Exactly solvable pieces for the mixed-spin (1, 3/2) Heisenberg model on a bond-depleted simple cubic lattice, J = (3/4, 3/4, 1)

Spins 1 (A and B sites) and 3/2 (C sites) sit on an infinite simple cubic lattice with 1/6 of its bonds removed. Its 3D cell has four sites (A, B1, B2, C), and C(1,0,0) is C shifted by (1,0,0) cells. Each cell's ten bonds form three symmetry classes:
class 1, J₁ = 3/4: B1–C, B1–C(1,0,0), B2–C, B2–C(1,0,0) (making one-dimensional strands)
class 2, J₂ = 3/4: A–B1(0,−1,0), A–B1(1,−1,0), A–B2(0,0,1), A–B2(−1,0,1) (making one-dimensional strands)
class 3, J₃ = 1: A–B1, A–B2(0,−1,1) (making three-site paths)
H = Σ J Sᵢ·Sⱼ counts each bond once, with ħ = 1. Bound the ground-state energy per site, e.

Decimal bounds are rounded outwards (lower ones down, upper ones up). Gaps and percentages come from the printed numbers.

Let cₖ be the mean of ⟨S·S⟩ over class k. The classes have 1, 1 and 1/2 bonds per site, so e = (3/4)c₁ + (3/4)c₂ + (1/2)c₃. An operator inequality on a small piece, averaged over its symmetry copies, constrains c₁, c₂ and c₃ in any state. Minimizing e under such constraints gives a lower bound. A piece's sites are numbered as listed, and a sum of spins shares its letter with its quantum number.

Single bonds allow −5/2 ≤ c₁ ≤ 3/2 for spins 1 and 3/2 and −2 ≤ c₂, c₃ ≤ 1 for spins 1 and 1, so e ≥ −35/8, with the optimum c = (−5/2, −2, −2).

Stars.
(a) On the four-arm star {A, B1, B1(0,−1,0), B2(0,0,1), B2(0,−1,1)}, K = S₂+S₃+S₄+S₅ and T = S₁+K give S₁·K = (1/2)T(T+1) − (1/2)K(K+1) − 1, with minimum −5 at (K, T) = (4, 3) (next −4 at (3, 2), then −3 at (2, 1)). Its bonds 1–3, 1–4 (class 2) and 1–2, 1–5 (class 3) give 2c₂ + 2c₃ ≥ −5, which the last optimum's −8 violates.
(b) On the four-arm star {B1, A, A(0,1,0), C, C(1,0,0)}, K = S₂+S₃+S₄+S₅ and T = S₁+K give S₁·K = (1/2)T(T+1) − (1/2)K(K+1) − 1, with minimum −6 at (K, T) = (5, 4) (next −5 at (4, 3), then −4 at (3, 2)). Its bonds 1–4, 1–5 (class 1), 1–3 (class 2) and 1–2 (class 3) give 2c₁ + c₂ + c₃ ≥ −6, which the last optimum's −9 violates.
(c) On the five-arm star {B1, A, A(0,1,0), A(−1,1,0), C, C(1,0,0)}, K = S₂+…+S₆ and T = S₁+K give S₁·K = (1/2)T(T+1) − (1/2)K(K+1) − 1, with minimum −7 at (K, T) = (6, 5) (next −6 at (5, 4), then −5 at (4, 3)). Its bonds 1–5, 1–6 (class 1), 1–3, 1–4 (class 2) and 1–2 (class 3) give 2c₁ + 2c₂ + c₃ ≥ −7, which the last optimum's −11 violates.
By (a), (b) and (c), e = (1/16)(2c₂ + 2c₃) + (1/8)(2c₁ + c₂ + c₃) + (1/4)(2c₁ + 2c₂ + c₃) ≥ −5/16 − 3/4 − 7/4 = −45/16, now at c = (−7/4, −1, −3/2).

Complete multipartite pieces.
(d) On the square {A, A(0,1,0), B1, B2(0,0,1)} (opposite corners first), K = S₁+S₂, L = S₃+S₄ and T = K+L give K·L = (1/2)T(T+1) − (1/2)L(L+1) − (1/2)K(K+1), with minimum −6 at (K, L, T) = (2, 2, 0) (next −5 at (2, 2, 1)). Its bonds 1–4, 2–3 (class 2) and 1–3, 2–4 (class 3) give 2c₂ + 2c₃ ≥ −6, which the last optimum's −5 satisfies.
They gain nothing, as c = (−7/4, −1, −3/2) still satisfies all 4 inequalities kept for these pieces. The others aren't listed here.

Trial states give upper bounds.
Put B1 and B2 down and A and C up in every cell. Then 4 of 4, 4 of 4 and 2 of 2 bonds are antiparallel, so c = (−3/2, −1, −1) and e ≤ −19/8 = −2.375.
On each antiparallel bond, with i up and j down, now apply exp(−2iθ SˣᵢSʸⱼ), and write s = sin θ, u = cos θ. These gates commute, and a partner of spin S shortens a site's mean spin by u^(2S). Summing 2S over a site's partners gives m = 12 (A, B1, B2) and 8 (C). With g = uᵐ⁻¹, a gated bond's ⟨S·S⟩ is multiplied by gᵢgⱼ + s(gᵢ + gⱼ):
  c₁ = −(3/2)u¹⁸ − (3/2)su⁷ − (3/2)su¹¹
  c₂ = −u²² − 2su¹¹
  c₃ = −u²² − 2su¹¹
At s = 0.09, c ≈ (−1.65443, −1.08655, −1.08655) and e ≤ −2.5990.

Each row keeps the pieces above it, except in the last column. Gaps run from the exact fractions above to the −2.5990 of the gated state, relative to its magnitude.
pieces added | inequalities kept for these pieces (the strongest for each left side) | e ≥ | gap | e ≥ from these and single bonds
single bonds | 6 | −4.3750 | 68% | −4.3750
stars | 16 | −2.8125 | 8.2% | −2.8125
complete multipartite pieces | 4 | −2.8125 | 8.2% | −3.3750
The last column also rests on:
  2c₁ + 2c₂ ≥ −7, from equal weights on the square {B2(0,0,1), B2(−1,0,1), A, C(0,0,1)} (opposite corners first)
  4c₁ ≥ −8, from equal weights on the square {B1, B2, C, C(1,0,0)} (opposite corners first)
  for complete multipartite pieces, e = (1/4)(2c₂ + 2c₃) + (1/8)(2c₁ + 2c₂) + (1/8)(4c₁) ≥ −3/2 − 7/8 − 1 = −27/8
Of the inequalities kept in all rows together, 14 aren't printed above, as no bound in the table needs them.

So −2.8125 ≤ e ≤ −2.5990. The gated state leaves slack 0.6538 in (a), 0.5180 in (b) and 0.4315 in (c). Multiplied by 1/16, 1/8 and 1/4, that is 19%, 30% and 51% of the gap of 0.2135. With e ≤ −2.5990, single bonds and the lettered inequalities force c₁ ≤ −1.132; c₂ ≤ −0.264; c₃ ≤ 0.208.

Varying J₁ alone also uses:
  4c₁ ≥ −15/2, from equal weights on the four-arm star {C, B1, B2, B1(−1,0,0), B2(−1,0,0)}
  4c₂ + 2c₃ ≥ −7, from equal weights on the six-arm star {A, B1, B1(0,−1,0), B2(0,0,1), B1(1,−1,0), B2(−1,0,1), B2(0,−1,1)}
The bound is then a broken line:
J₁ | optimal c | e ≥
0 to 1 | (−7/4, −1, −3/2) | −3/2 − (7/4)J₁
1 to 2 | (−15/8, −1, −5/4) | −11/8 − (15/8)J₁